Temple's bound by hand for the lowest Pᵉ level of charges −1, −1, +4 with masses 2, 1, ∞

Particles 1, 2 and 3 have charges −1, −1, +4 and masses 2, 1, ∞, and move in continuous space. With ħ = 1,
H = p₁²/4 + p₂²/2 − 4/r₁ − 4/r₂ + 1/r₁₂,
where r₁ and r₂ are measured from particle 3.
The Pᵉ sector has L = 1 and even parity. It has no s orbitals, so its continuum starts at E∞ = −4, the 2p energy of the pair (1, 3). Enclose its lowest level E₁ with a single exponential, relative to the binding energy B = E∞ − E₁.

Bounds are rounded outwards (lower ones down, upper ones up). Gaps and the final percentages come from the printed numbers.

The next level. Removing the positive term 1/r₁₂ lowers the first levels to −6 (2p2p), −44/9 (2p3p) and −4.5 (2p4p). On 2p2p and 2p3p, r₁₂ has the matrix D ≈ [1.4172, −0.40597; −0.40597, 3.2027], and by Cauchy–Schwarz 1/r₁₂ is at least the operator that is D⁻¹ on them and 0 elsewhere (Bazley's projection). Adding D⁻¹ to their energies gives [−5.26780, 0.09281; 0.09281, −4.56489], with eigenvalues −5.2798 and −4.5528. 2p4p and the higher states stay put, so, rounding down, E₂ ≥ −4.553. With no level in between, (H − E₁)(H + 4.553) ≥ 0, which is Temple's E₁ ≥ ⟨H⟩ − σ²/(−4.553 − ⟨H⟩) for a state with ⟨H⟩ < −4.553 and variance σ².

An uncorrelated function. Take φ = A exp(−4r₁ − 1.7r₂), with wⱼ = xⱼ + iyⱼ, A = w₁z₂ − z₁w₂ and θᵢ the angle at particle i:
Hφ/φ = −5.445 − 0.6/r₂ + 1/r₁₂.
Here ⟨1/r₂⟩ = 0.85 and ⟨1/r₁₂⟩ ≈ 0.74746, so ⟨H⟩ ≈ −5.44500 − 0.51000 + 0.74746 = −5.20754, which rounds up to −5.2075. Also ⟨1/r₁₂²⟩ ≈ 0.70705, ⟨1/r₂²⟩ = 289/300 and ⟨1/(r₂r₁₂)⟩ ≈ 0.77083. The covariances of 1/r₂ and 1/r₁₂ are
[0.2408, 0.1355; 0.1355, 0.1484].
Weighted by the coefficients in Hφ/φ, the diagonal gives 0.0867 + 0.1484 and the cross terms −0.1626, so σ² ≈ 0.0725. Subtracting 0.0725/0.6545 gives −5.3183 ≤ E₁ ≤ −5.2075.

A correlated function. Take φ = A exp(−4r₁ − 1.9r₂ + 0.2r₁₂):
Hφ/φ = −5.835 − 0.2/r₂ + 0.4/r₁₂ + 0.4 cos θ₁ + 0.38 cos θ₂.
Here ⟨1/r₂⟩ ≈ 0.8622, ⟨1/r₁₂⟩ ≈ 0.7340, ⟨cos θ₁⟩ ≈ 0.4170 and ⟨cos θ₂⟩ ≈ 0.8779, so ⟨H⟩ ≈ −5.83500 − 0.17244 + 0.29360 + 0.16680 + 0.33360 = −5.21344, which rounds up to −5.2134. The covariances of 1/r₂, 1/r₁₂, cos θ₁ and cos θ₂ are
[0.2545, 0.1335, 0.06674, −0.05011; 0.1335, 0.1392, −0.01515, −0.03190; 0.06674, −0.01515, 0.1641, −0.01595; −0.05011, −0.03190, −0.01595, 0.02881].
Weighted by the coefficients in Hφ/φ, the diagonal gives 0.01018 + 0.02227 + 0.02626 + 0.00416 and the cross terms −0.04382, so σ² ≈ 0.01905. Subtracting 0.01905/0.6604 gives −5.2423 ≤ E₁ ≤ −5.2134.

For scale, a separate calculation with 91 Hylleraas terms gives −5.2188548 ≤ E₁ ≤ −5.2188520, whose upper end gives B ≈ 1.22. These are several choices of exp(−αr₁ − βr₂ + γr₁₂), some tuned on a coarse grid:
choice | α, β, γ | E₁ ≤ | σ² | E₁ ≥ | gap/B
hydrogenic | 4, 2, 0 | −5.1522 | 0.185 | −5.461 | 0.25
tuned for ⟨H⟩ at γ = 0 | 3.9, 1.6, 0 | −5.2090 | 0.0763 | −5.326 | 0.096
tuned for Temple at γ = 0 | 4, 1.7, 0 | −5.2075 | 0.0725 | −5.3183 | 0.091
tuned for ⟨H⟩ | 4, 1.8, 0.15 | −5.21639 | 0.0175 | −5.2428 | 0.022
tuned for Temple | 4, 1.9, 0.2 | −5.2134 | 0.01905 | −5.2423 | 0.024
exact cusps | 4, 2, 1/3 | −5.2030 | 0.06965 | −5.3102 | 0.088

One more term, ψ = (1 + t f) A exp(−4r₁ − 1.9r₂ + 0.2r₁₂), with t chosen for the lower bound:
f | t | E₁ ≤ | σ² | E₁ ≥ | gap/B
r₁₂ | −0.026 | −5.2124 | 0.0182 | −5.2401 | 0.023
r₁₂² | −0.017 | −5.20956 | 0.01634 | −5.2345 | 0.020
r₁r₂ cos θ₃ | 0.053 | −5.21549 | 0.00923 | −5.2295 | 0.011
(r₁ − r₂)² | 0.0087 | −5.2145 | 0.0176 | −5.2412 | 0.022
r₂² | 0.019 | −5.2157 | 0.0171 | −5.2416 | 0.021
(r₁₂ − r₂) | −0.032 | −5.2144 | 0.01663 | −5.2396 | 0.021
The table leaves out f = r₁r₂, r₁ and r₂, each of which removes under 3% of the lower bound's error. For f = r₁r₂ cos θ₃, in Lehmann's form, E₁ ≥ −4.553 + ‖(H + 4.553)ψ‖²/⟨ψ|H + 4.553|ψ⟩ ≈ −4.553 − (0.4552 − 0.3043t + 2.486t²)/(0.6604 + 0.01984t − 0.7170t²), which at t = 0.053 is at least −5.2295.

Measured from −5.2188520, that function's upper bound is 0.28% of B higher and its lower bound 0.87% lower, against 64% without repulsion. Bazley's small matrix itself gives E₁ ≥ −5.280, which is 5.0% lower.